Second-order bounds on the occupation of 3π in CCCO

CCCO is linear, in the order C–C′–C″–O along z. It has C–C′ = 1.28 Å, C′–C″ = 1.30 Å and C″–O = 1.15 Å. Ĥ is the Coulomb Hamiltonian of 10 electrons (16 more are frozen) in 9 orbitals: 1π⁴ 9σ² 2π⁴ of Hartree–Fock (RHF) in cc-pVDZ, and the lowest 4 of the 7 virtual combinations closest to the STO-3G space. Its rounded integrals define a finite-basis problem, not the continuum one. Energies are in Eh, with totals counted from E(RHF) = −188.343 Eh. The Fock levels are 1π −0.686 (61% on O), 9σ −0.485 (94% on C), 2π −0.434 (57% on C′), 3π 0.102 (45% on C) and 4π 0.405 (38% on C′). Percentages are uncertified weights of orbitals on atoms and, below, of vectors in excitations i → a of the RHF determinant (only the largest are listed).

ψ is the lowest of 1500 ¹A₁ states (in C₂v), and A is the occupation of 3π, the number of electrons in that shell. Operators are projected on these states. Enclose ⟨A⟩ in ψ with a width quadratic in the error of the trial states φ: Ritz vectors in the Hartree–Fock determinant's Krylov spaces. A sharp floor under the second level may be used. Bounds are rounded outwards. Widths are taken from the printed bounds; other table entries, intermediate steps and diagnostics use unrounded values.

As exceptions, shares of the width and ratios quoted in the text come from the printed numbers. The bound s on the sine of φ's angle to ψ is rounded up.

The one-electron matrix of A has the rounded eigenvalues 0 (×7), 1 (×2). Filling the unrounded ones from either end with 5 pairs gives A₋ = 0 ≤ A ≤ A₊ = 4. The second ¹A₁ level (85% 2π → 3π), rounded down, is β = 0.085. A verified Cholesky factorization of Ĥ − β plus a rank-one term proves that only ψ lies below it (this step needs the whole matrix, and is not timed below). Let E and a be the means in φ, r = (Ĥ − E)φ, σ = ‖r‖ and f = (A − a)φ. By Temple and Eckart, the sine of φ's angle to ψ is at most s = σ/√(σ² + (β − E)²).

For x ⊥ φ, subtracting [Ĥ, |x⟩⟨φ| − |φ⟩⟨x|] from A leaves ⟨A⟩ unchanged since ψ is an eigenstate (the hypervirial theorem). In φ, the mean becomes a′ = a − 2⟨r, x⟩ and the spread ρ = ‖f − Kx‖, where K is Ĥ − E projected off φ. Splitting ψ along and across φ then puts ⟨A⟩ between a′ ∓ 2sρ + s²(A∓ − a′ ∓ 2σ‖x‖), and solving Kx ≈ f removes the term linear in s.

Krylov 8 has E = −0.1243 and σ = 0.01151, so s = 0.01151/√(0.01151² + 0.2093²) ≈ 0.0550. It has a = 0.1734, ‖f‖ = 0.5476 and ⟨r, f⟩ = 0.000288. On f, K has mean 0.93516 and root mean square 1.0085, so the best multiple is x = (0.93516/1.0085²) f = 0.919 f, with ρ = 0.5476×√(1 − (0.93516/1.0085)²) ≈ 0.205. With x minimizing ρ among m vectors f, Kf, …:
m | ms | ρ | ‖x‖ | a′ | 2sρ | lower | upper
0 | – | 0.548 | 0 | 0.1734 | 0.0601 | 0.11 | 0.25
1 | 3 | 0.205 | 0.503 | 0.1728 | 0.0225 | 0.149 | 0.207
2 | 8 | 0.113 | 0.620 | 0.1731 | 0.0124 | 0.160 | 0.198
4 | 14 | 0.0506 | 0.686 | 0.1731 | 0.00556 | 0.166 | 0.191
8 | 21 | 0.00749 | 0.719 | 0.1736 | 0.000823 | 0.172 | 0.186
16 | 32 | 0.000185 | 0.720 | 0.1736 | 2.03×10⁻⁵ | 0.173 | 0.186

At m = 8 the bounds are 0.1736 − 0.000823 − 0.00302×(0.174 + 0.017) and 0.1736 + 0.000823 + 0.00302×(3.826 + 0.017). The two terms in ρ are then 12% of the width, against 86% at m = 0. The last x is 44% 2π² → 3π², 8.9% 9σ² → 3π² and 8.0% RHF, and its largest contributions to a′ − a are −0.0011 (2π² → 3π²), 0.00054 (1π → 3π) and 0.00040 (2π → 4π).

Diagonalization gives 0.17368, from which these errors are counted. Each row uses the first m within 15% of its best width (before clipping to A's range), and the last column divides its width by 0.174, the distance from RHF's 0 to the uncertified true 0.174 (A₋ or A₊ marks a bound no better than that):
φ | dimension | σ | s | error of a | of the last a′ | width at m = 0 | m used | lower | upper | relative width
RHF | 1 | 0.383 | 0.977 | −0.17 | −0.17 | 3.9 | 0 | A₋ | 3.9 | 22
Krylov 2 | 2 | 0.200 | 0.738 | −0.10 | −0.042 | 2.8 | 2 | A₋ | 2.5 | 14
Krylov 4 | 4 | 0.0687 | 0.316 | −0.025 | −0.0042 | 0.90 | 4 | 0.11 | 0.59 | 2.8
Krylov 6 | 6 | 0.0233 | 0.111 | −0.0031 | −0.00041 | 0.30 | 8 | 0.168 | 0.223 | 0.32
Krylov 8 | 8 | 0.0115 | 0.0550 | −0.00031 | −6.1×10⁻⁵ | 0.14 | 8 | 0.172 | 0.186 | 0.080
Krylov 12 | 12 | 0.00151 | 0.00720 | −0.00013 | −2.7×10⁻⁶ | 0.017 | 16 | 0.17366 | 0.17388 | 0.0013

For RHF the commutator gains less than 15%. From Krylov 2 to Krylov 12, s falls 100-fold, the plain width 160-fold and the corrected one 11000-fold. The largest changes of occupation from RHF are 1π −0.076, 9σ −0.027, 2π −0.141, 3π +0.174 and 4π +0.070 (uncertified).